From DQ towards DQG, one inequality at a time: H₂NS⁻, (6e, 6o)

The model geometry is Cs, with these bond lengths in Å: N–S 1.83; each N–H 1.02. Angles: H1–N–H2 102°, H1–N–S 105°. H is the Coulomb Hamiltonian of 6 electrons in the 6 natural orbitals of a ¹A′ CASSCF/cc-pVDZ solution, with 10 inner orbitals (8 a′, 2 a″) kept full. This finite model is defined by its integrals in double precision, and its lower bounds say nothing about the continuum.

Orbitals (Cs labels; main atomic weights):
1 (a′): σ(N–H); N 2p 56%, H 1s 35%
2 (a″): σ(N–H); N 2p 57%, H 1s 42%
3 (a′): σ(N–S); N 2p 53%, S 3p 39%
4 (a′): σ*(N–S); S 3p 50%, N 2p 26%, non-valence 10%
5 (a″): σ*(N–H); H 1s 54%, N 2p 36%
6 (a′): σ*(N–H); H 1s 51%, N 2p 24%, non-valence 11%

The determinant Φ with occupations |222000⟩ lies at −453.1048 hartree. E is H's lowest singlet eigenvalue, in millihartree (mEh) from there, and −E will be called the correlation energy. Starting from the DQ lower bound, how much does each short violated inequality of type G buy?

Energy bounds are rounded outwards (lower ones down, upper ones up). The gaps and percentages that follow come from the printed numbers.

⟨H⟩ is linear in the one- and two-electron density matrices (the moments), so its minimum under conditions that every state obeys is a lower bound, here certified in interval arithmetic. The minimizing moments are called the optimum. With annihilators a, occupations n = a†a and their total N, ⟨B†B⟩ ≥ 0 for any linear combination B of monomials aa (D), a†a† (Q) or a†a (G). The moments are spin-invariant, and obey the sum rules ⟨X(N − 6)⟩ = ⟨XS_z⟩ = 0 for X = 1 or a†a.

Full CI (95 ¹A′ functions) gives a state Ψ with the leading weights |222000⟩ 0.959, |220200⟩ 0.012, |112011⟩ 0.0077, |202020⟩ 0.0048, |022002⟩ 0.0044, |211110⟩ 0.0041 and occupations 1.977, 1.975, 1.966, 0.034, 0.024, 0.024. Ψ proves E ≤ −81.81 and is numerically exact, so a lower bound's gap to that is its own slack. DQ gives E ≥ −406.6, a gap of 397% of the correlation energy, and DQG gives E ≥ −85.88 (5.0%, in 0.08 s). Each step below finds a few monomials that expose a violation in the last optimum, imposes the condition on all their combinations (a small block of its matrix), and minimizes again. Progress is given as a share of the way from DQ to DQG. Moments are uncertified, and those of the DQ optimum include the occupations 1.856, 1.856, 1.856, 0.144, 0.144, 0.144.

Step 1. The optimum violates G on orbitals 1, 2 [σ(N–H)] and 5, 6 [σ*(N–H)]. Take B₁ = a†₆↑a₁↑, B₂ = a†₅↓a₂↓ and B₃ = a†₂↑a₅↑.
rounded mean of | Ψ | DQ
B₁†B₁ = n₁↑(1−n₆↑) = n₁↑ − n₁↑n₆↑ | 0.986 | 0.928
B₂†B₂ = n₂↓(1−n₅↓) = n₂↓ − n₂↓n₅↓ | 0.986 | 0.928
B₃†B₃ = (1−n₂↑)n₅↑ = n₅↑ − n₂↑n₅↑ | 0.010 | 0.072
B₁†B₂ = a†₁↑a₆↑a†₅↓a₂↓ = −a†₁↑a†₅↓a₆↑a₂↓ | −0.005 | 0.000
B₁†B₃ = a†₁↑a₆↑a†₂↑a₅↑ = −a†₁↑a†₂↑a₆↑a₅↑ | 0.020 | 0.253
B₂†B₃ = a†₂↓a₅↓a†₂↑a₅↑ = a†₂↑a†₂↓a₅↓a₅↑ | −0.071 | −0.268
For B = B₁ − B₂ − 3B₃, the last column gives ⟨B†B⟩ = 0.928 + 0.928 + 9×0.072 − 2×0.000 − 6×0.253 − 6×0.268 = −0.622, against 1.526 in Ψ. Then E ≥ −379.8, up by 26.8, and 8.4% of the way.

Step 2. The optimum violates G on orbitals 1, 2 [σ(N–H)], 3 [σ(N–S)], 4 [σ*(N–S)] and 5, 6 [σ*(N–H)]. Take B₁ = a†₅↓a₂↓, B₂ = a†₃↑a₄↑ and B₃ = a†₁↑a₆↑.
rounded mean of | Ψ | after step 1
B₁†B₁ = n₂↓(1−n₅↓) = n₂↓ − n₂↓n₅↓ | 0.986 | 0.931
B₂†B₂ = (1−n₃↑)n₄↑ = n₄↑ − n₃↑n₄↑ | 0.016 | 0.068
B₃†B₃ = (1−n₁↑)n₆↑ = n₆↑ − n₁↑n₆↑ | 0.010 | 0.068
B₁†B₂ = a†₂↓a₅↓a†₃↑a₄↑ = −a†₂↓a†₃↑a₅↓a₄↑ | 0.037 | 0.295
B₁†B₃ = a†₂↓a₅↓a†₁↑a₆↑ = −a†₁↑a†₂↓a₆↑a₅↓ | 0.051 | 0.266
B₂†B₃ = a†₄↑a₃↑a†₁↑a₆↑ = −a†₁↑a†₄↑a₆↑a₃↑ | 0.009 | 0.000
For B = B₁ − 2B₂ − 2B₃, the last column gives ⟨B†B⟩ = 0.931 + 4×0.068 + 4×0.068 − 4×0.295 − 4×0.266 + 8×0.000 = −0.769, against 0.810 in Ψ. Then E ≥ −349.4, up by 30.4, and 18% of the way.

Step 3. The optimum violates G on orbitals 1, 2 [σ(N–H)], 3 [σ(N–S)], 4 [σ*(N–S)] and 5, 6 [σ*(N–H)]. Take B₁ = a†₄↓a₃↓, B₂ = a†₁↑a₆↑ and B₃ = a†₂↓a₅↓.
rounded mean of | Ψ | after step 2
B₁†B₁ = n₃↓(1−n₄↓) = n₃↓ − n₃↓n₄↓ | 0.982 | 0.926
B₂†B₂ = (1−n₁↑)n₆↑ = n₆↑ − n₁↑n₆↑ | 0.010 | 0.073
B₃†B₃ = (1−n₂↓)n₅↓ = n₅↓ − n₂↓n₅↓ | 0.010 | 0.069
B₁†B₂ = a†₃↓a₄↓a†₁↑a₆↑ = −a†₁↑a†₃↓a₆↑a₄↓ | −0.035 | −0.247
B₁†B₃ = a†₃↓a₄↓a†₂↓a₅↓ = −a†₂↓a†₃↓a₅↓a₄↓ | 0.024 | 0.227
B₂†B₃ = a†₆↑a₁↑a†₂↓a₅↓ = −a†₂↓a†₆↑a₅↓a₁↑ | −0.005 | 0.036
For B = B₁ + 2B₂ − 2B₃, the last column gives ⟨B†B⟩ = 0.926 + 4×0.073 + 4×0.069 − 4×0.247 − 4×0.227 − 8×0.036 = −0.690, against 0.866 in Ψ. Then E ≥ −334.9, up by 14.5, and 22% of the way.

Step 4. The optimum violates G on orbitals 1, 2 [σ(N–H)], 3 [σ(N–S)], 4 [σ*(N–S)] and 5, 6 [σ*(N–H)]. Take B₁ = a†₆↓a₁↓, B₂ = a†₃↓a₄↓ and B₃ = a†₂↑a₅↑.
rounded mean of | Ψ | after step 3
B₁†B₁ = n₁↓(1−n₆↓) = n₁↓ − n₁↓n₆↓ | 0.986 | 0.932
B₂†B₂ = (1−n₃↓)n₄↓ = n₄↓ − n₃↓n₄↓ | 0.016 | 0.068
B₃†B₃ = (1−n₂↑)n₅↑ = n₅↑ − n₂↑n₅↑ | 0.010 | 0.065
B₁†B₂ = a†₁↓a₆↓a†₃↓a₄↓ = −a†₁↓a†₃↓a₆↓a₄↓ | −0.023 | −0.251
B₁†B₃ = a†₁↓a₆↓a†₂↑a₅↑ = −a†₁↓a†₂↑a₆↓a₅↑ | 0.051 | 0.191
B₂†B₃ = a†₄↓a₃↓a†₂↑a₅↑ = −a†₂↑a†₄↓a₅↑a₃↓ | −0.006 | 0.058
For B = B₁ + 2B₂ − 2B₃, the last column gives ⟨B†B⟩ = 0.932 + 4×0.068 + 4×0.065 − 4×0.251 − 4×0.191 − 8×0.058 = −0.768, against 0.842 in Ψ. Then E ≥ −316.2, up by 18.7, and 28% of the way.

Step 5. The optimum violates G on orbitals 1 [σ(N–H)], 3 [σ(N–S)], 4 [σ*(N–S)] and 6 [σ*(N–H)]. Take B₁ = a†₆↓a₁↓, B₂ = a†₄↑a₃↑ and B₃ = a†₁↑a₆↑.
rounded mean of | Ψ | after step 4
B₁†B₁ = n₁↓(1−n₆↓) = n₁↓ − n₁↓n₆↓ | 0.986 | 0.947
B₂†B₂ = n₃↑(1−n₄↑) = n₃↑ − n₃↑n₄↑ | 0.982 | 0.933
B₃†B₃ = (1−n₁↑)n₆↑ = n₆↑ − n₁↑n₆↑ | 0.010 | 0.053
B₁†B₂ = a†₁↓a₆↓a†₄↑a₃↑ = −a†₁↓a†₄↑a₆↓a₃↑ | 0.006 | 0.001
B₁†B₃ = a†₁↓a₆↓a†₁↑a₆↑ = a†₁↑a†₁↓a₆↓a₆↑ | −0.067 | −0.260
B₂†B₃ = a†₃↑a₄↑a†₁↑a₆↑ = −a†₁↑a†₃↑a₆↑a₄↑ | −0.023 | −0.208
For B = B₁ + B₂ + 3B₃, the last column gives ⟨B†B⟩ = 0.947 + 0.933 + 9×0.053 + 2×0.001 − 6×0.260 − 6×0.208 = −0.449, against 1.530 in Ψ. Then E ≥ −302.2, up by 14.0, and 33% of the way.

Step 6. The optimum violates G on orbitals 2 [σ(N–H)], 3 [σ(N–S)], 4 [σ*(N–S)] and 5 [σ*(N–H)]. Take B₁ = a†₄↓a₃↓, B₂ = a†₅↓a₂↓ and B₃ = a†₃↑a₄↑.
rounded mean of | Ψ | after step 5
B₁†B₁ = n₃↓(1−n₄↓) = n₃↓ − n₃↓n₄↓ | 0.982 | 0.946
B₂†B₂ = n₂↓(1−n₅↓) = n₂↓ − n₂↓n₅↓ | 0.986 | 0.944
B₃†B₃ = (1−n₃↑)n₄↑ = n₄↑ − n₃↑n₄↑ | 0.016 | 0.054
B₁†B₂ = a†₃↓a₄↓a†₅↓a₂↓ = −a†₃↓a†₅↓a₄↓a₂↓ | −0.009 | −0.001
B₁†B₃ = a†₃↓a₄↓a†₃↑a₄↑ = a†₃↑a†₃↓a₄↓a₄↑ | −0.110 | −0.214
B₂†B₃ = a†₂↓a₅↓a†₃↑a₄↑ = −a†₂↓a†₃↑a₅↓a₄↑ | 0.037 | 0.193
For B = B₁ − B₂ + 4B₃, the last column gives ⟨B†B⟩ = 0.946 + 0.944 + 16×0.054 + 2×0.001 − 8×0.214 − 8×0.193 = −0.500, against 1.066 in Ψ. Then E ≥ −295.3, up by 6.9, and 35% of the way.

Step 7. The optimum violates G on orbitals 1 [σ(N–H)], 3 [σ(N–S)], 4 [σ*(N–S)] and 6 [σ*(N–H)]. Take B₁ = a†₆↓a₄↓ and B₂ = a†₁↑a₃↑.
rounded mean of | Ψ | after step 6
B₁†B₁ = n₄↓(1−n₆↓) = n₄↓ − n₄↓n₆↓ | 0.016 | 0.020
B₂†B₂ = (1−n₁↑)n₃↑ = n₃↑ − n₁↑n₃↑ | 0.011 | 0.008
B₁†B₂ = a†₄↓a₆↓a†₁↑a₃↑ = a†₁↑a†₄↓a₆↓a₃↑ | −0.003 | −0.033
In the last column the cross term's size exceeds the Cauchy–Schwarz limit √(0.020×0.008) = 0.013. For B = B₁ + B₂, ⟨B†B⟩ = 0.020 + 0.008 − 2×0.033 = −0.038, against 0.021 in Ψ. Then E ≥ −294.4, up by 0.9, and 35% of the way.

Step 8. The optimum violates G on orbitals 5, 6 [σ*(N–H)]. Take B₁ = a†₆↑a₅↓ and B₂ = a†₅↑a₆↓.
rounded mean of | Ψ | after step 7
B₁†B₁ = n₅↓(1−n₆↑) = n₅↓ − n₅↓n₆↑ | 0.008 | −0.001
B₂†B₂ = (1−n₅↑)n₆↓ = n₆↓ − n₅↑n₆↓ | 0.008 | −0.002
B₁†B₂ = a†₅↓a₆↑a†₅↑a₆↓ = −a†₅↑a†₅↓a₆↓a₆↑ | −0.004 | −0.017
The last column's −0.002 for B₂ is already impossible, and the cross term makes it worse. For B = B₁ + B₂, ⟨B†B⟩ = −0.001 − 0.002 − 2×0.017 = −0.037, against 0.008 in Ψ. Then E ≥ −293.7, up by 0.7, and 35% of the way.

Step 9. The optimum violates G on orbitals 1, 2 [σ(N–H)], 3 [σ(N–S)], 4 [σ*(N–S)] and 5, 6 [σ*(N–H)]. Take B₁ = a†₅↑a₂↑, B₂ = a†₄↑a₁↑ and B₃ = a†₃↑a₆↑.
rounded mean of | Ψ | after step 8
B₁†B₁ = n₂↑(1−n₅↑) = n₂↑ − n₂↑n₅↑ | 0.986 | 0.944
B₂†B₂ = n₁↑(1−n₄↑) = n₁↑ − n₁↑n₄↑ | 0.973 | 0.921
B₃†B₃ = (1−n₃↑)n₆↑ = n₆↑ − n₃↑n₆↑ | 0.001 | 0.038
B₁†B₂ = a†₂↑a₅↑a†₄↑a₁↑ = −a†₂↑a†₄↑a₅↑a₁↑ | −0.002 | 0.000
B₁†B₃ = a†₂↑a₅↑a†₃↑a₆↑ = a†₂↑a†₃↑a₆↑a₅↑ | −0.005 | −0.154
B₂†B₃ = a†₁↑a₄↑a†₃↑a₆↑ = a†₁↑a†₃↑a₆↑a₄↑ | 0.023 | 0.166
For B = B₁ − B₂ + 5B₃, the last column gives ⟨B†B⟩ = 0.944 + 0.921 + 25×0.038 − 2×0.000 − 10×0.154 − 10×0.166 = −0.385, against 1.708 in Ψ. Then E ≥ −292.5, up by 1.2, and 36% of the way.

Step 10. The optimum violates G on orbitals 2 [σ(N–H)], 3 [σ(N–S)], 4 [σ*(N–S)] and 5 [σ*(N–H)]. Take B₁ = a†₄↓a₃↓, B₂ = a†₃↑a₄↑ and B₃ = a†₂↑a₅↑.
rounded mean of | Ψ | after step 9
B₁†B₁ = n₃↓(1−n₄↓) = n₃↓ − n₃↓n₄↓ | 0.982 | 0.934
B₂†B₂ = (1−n₃↑)n₄↑ = n₄↑ − n₃↑n₄↑ | 0.016 | 0.066
B₃†B₃ = (1−n₂↑)n₅↑ = n₅↑ − n₂↑n₅↑ | 0.010 | 0.055
B₁†B₂ = a†₃↓a₄↓a†₃↑a₄↑ = a†₃↑a†₃↓a₄↓a₄↑ | −0.110 | −0.160
B₁†B₃ = a†₃↓a₄↓a†₂↑a₅↑ = −a†₂↑a†₃↓a₅↑a₄↓ | 0.037 | 0.188
B₂†B₃ = a†₄↑a₃↑a†₂↑a₅↑ = −a†₂↑a†₄↑a₅↑a₃↑ | −0.009 | 0.012
For B = B₁ + 2B₂ − 3B₃, the last column gives ⟨B†B⟩ = 0.934 + 4×0.066 + 9×0.055 − 4×0.160 − 6×0.188 − 12×0.012 = −0.219, against 0.582 in Ψ. Then E ≥ −291.3, up by 1.2, and 36% of the way.

Some later steps, taken in the same way:
step | type | the block's lowest eigenvalue | E ≥ | of the way | gap over −E
15 | G | −0.0086 | −286.3 | 38% | 250%
20 | G | −0.0039 | −285.5 | 38% | 249%
30 | G | −0.0029 | −284.1 | 38% | 247%
40 | G | −0.0013 | −283.2 | 38% | 246%

At step 10, withdrawing the block of step 1, 2, 3, 4, 5, 6, 7, 8, 9 or 10 would cost 28.3, 12.7, 24.1, 11.7, 9.0, 2.1, 1.9, 0.6, 1.8 or 1.2 mEh. After step 40, the whole matrix still has an eigenvalue of −0.58 in G.